Ground-space overlaps and the gap of an AKLT chain with biaxial anisotropy

On an infinite chain with the Cartesian spin-1 states |x⟩, |y⟩, |z⟩, Ω has amplitudes ⋯A(s₁)A(s₂)⋯, where
A(x) = [[0,1], [1,0]]
A(y) = [[0,5], [−5,0]]
A(z) = [[6,0], [0,−6]]
In H = Σhᵢ, each h projects 2 adjacent sites on the kernel of their density matrix in Ω. Bound the bulk gap Δ.

All bounds are rounded outwards (lower ones down, upper ones up). Percentages come from the printed bounds.

The entries of A(s₁)A(s₂) give the 2-site states that occur in Ω:
(1,1): |xx⟩ − 5|xy⟩ + 5|yx⟩ − 25|yy⟩ + 36|zz⟩
(1,2): −6|xz⟩ − 30|yz⟩ + 6|zx⟩ + 30|zy⟩
(2,1): 6|xz⟩ − 30|yz⟩ − 6|zx⟩ + 30|zy⟩
(2,2): |xx⟩ + 5|xy⟩ − 5|yx⟩ − 25|yy⟩ + 36|zz⟩
They span 4 of 9 dimensions. Products of length 2 span all 2×2 matrices and 3 sites have exactly 4 zero-energy states. So on any longer stretch those differ only by their end indices, and Ω is the infinite chain's only one.

Lower bounds. Let εₘ be the least nonzero level of m consecutive terms with open ends. Terms more than 1 apart commute, so their products are ≥ 0, and ‖h‖ ≤ 1. Squaring the block and adding its translates, as Knabe did, then gives Δ ≥ (mεₘ − 1)/(m − 1), which no length below makes positive. A semidefinite program also finds a γ for which H² − γH splits into positive m-term pieces and positive distant products, so Δ ≥ γ.
m | largest matrix | εₘ ≥ | unknowns in the program | γ | seconds
2 | 7 | 1/2 | 6 | none | 0.01
3 | 21 | 0.2931 | 78 | 0.000443 | 0.04
4 | 61 | 0.1913 | 780 | 0.000520 | 0.4
5 | 183 | 0.1344 | 7260 | 0.0005347 | 60
6 | 547 | 0.0995 | – | not run | 0.7

The transfer map E(X) = ΣA(s)XA(s)ᵀ is [[36,26], [26,36]] on X₁₁,X₂₂ and [[−36,−24], [−24,−36]] on X₁₂,X₂₁. From (x + 60)(x + 12)(x − 10)(x − 62) = 0 its top eigenvalue is λ = 62, with left eigenvector L = diag(1, 1) and right R = diag(1, 1). The next in modulus is −60, so the correlation length is 30.5.

Inner products of n-site ground states are entries of Eⁿ, here block by block:
E²: [[1972,1872], [1872,1972]]; [[1872,1728], [1728,1872]]
They fix δ = ‖G_XY G_YZ − G_XYZ‖, where G projects on the zero-energy states of adjacent stretches X, Y, Z. Following Fannes, Nachtergaele and Werner, cover the chain by blocks XY of m terms, s = |X| = |Z| sites apart. Each is at least εₘ(1 − G), and those projectors add up to an operator with gap at least 1 − 2δ. Averaging over the s placements gives Δ ≥ (s/m)εₘ(1 − 2δ):
2+1+2 sites: δ ≤ 0.667, no bound
2+2+2 sites: δ ≤ 0.499, Δ ≥ (2/3)·0.2931·0.002 ≥ 0.000390
3+2+3 sites: δ ≤ 0.599, no bound
3+3+3 sites: δ ≤ 0.498, Δ ≥ (3/5)·0.1344·0.004 ≥ 0.000322
4+3+4 sites: δ ≤ 0.569, no bound
Nachtergaele's martingale method instead sorts an excitation by the leftmost site Z at which it leaves the ground space. If YZ has n sites and m terms, X is infinite and δ√n < 1, then Δ ≥ εₘ(1 − δ√n)²/m:
∞+2+1 sites: δ ≤ 0.559, δ√3 ≤ 0.969, Δ ≥ 1/2·0.031²/2 ≥ 0.000240
∞+3+1 sites: δ ≤ 0.476, δ√4 ≤ 0.952, Δ ≥ 0.2931·0.048²/3 ≥ 0.000225
∞+4+1 sites: δ ≤ 0.418, δ√5 ≤ 0.935, Δ ≥ 0.1913·0.065²/4 ≥ 0.000202
∞+5+1 sites: δ ≤ 0.375, δ√6 ≤ 0.919, Δ ≥ 0.1344·0.081²/5 ≥ 0.000176
∞+6+1 sites: δ ≤ 0.342, δ√7 ≤ 0.905, Δ ≥ 0.0995·0.095²/6 ≥ 0.000149

One site has density matrix [[1,0,0], [0,25,0], [0,0,36]]/62. A single mode Σₓe^(ikx)(Oₓ − ⟨O⟩)Ω is orthogonal to Ω, so Δ is at most its energy f/S, where f and S are the Fourier sums over all x of ⟨O₀†HOₓ⟩ and of the connected Cₓ = ⟨O₀†Oₓ⟩. Cₓ and S come from unrounded values. Leaving out each O that repeats a bound:
O | ⟨O⟩ | C₀, C₁, C₂ | f | k | S | Δ ≤
|x⟩⟨x| | 1/62 | 61/3844, 0, 0 | 0.01639 − 0.01535 cos k | 0 | 61/3844 | 0.0656
|x⟩⟨y| | 0 | 25/62, −25/3844, −0.00105 | 756775/1847042 − (78075/923521) cos k | 0 | 625/1612 | 26/31
|x⟩⟨z| | 0 | 18/31, −9/961, 54/29791 | 0.590 + 0.0843 cos k | π | 468/775 | 0.838
|y⟩⟨y| | 25/62 | 925/3844, 0, 0 | 0.460 − 0.0212 cos k | 0 | 925/3844 | 1.83
|y⟩⟨z| | 0 | 18/31, −225/961, 0.227 | 0.663 + 0.0118 cos k | π | 468/31 | 0.0432
|z⟩⟨x| | 0 | 1/62, −9/961, 54/29791 | 0.0129 − 0.0123 cos k | π | 61/1550 | 0.641
|z⟩⟨y| | 0 | 25/62, −225/961, 0.227 | 0.322 + 0.00357 cos k | π | 925/62 | 0.0214
|z⟩⟨z| | 18/31 | 234/961, 0, 0 | 0.463 − 0.0239 cos k | 0 | 234/961 | 1.81
Optimizing a plane wave of one tensor that replaces the A's on 1, 2, 3, 4, 5 sites (8, 24, 72, 216, 648 parameters, 2 s) gives Δ ≤ 0.0005374, 0.0005374, 0.0005374, 0.0005374, 0.0005374 at k = π.

So 0.0005347 ≤ Δ ≤ 0.0005374, a width of 0.50% of the upper bound. Overlapping blocks reach 73% of the upper bound, and the martingale method 45%.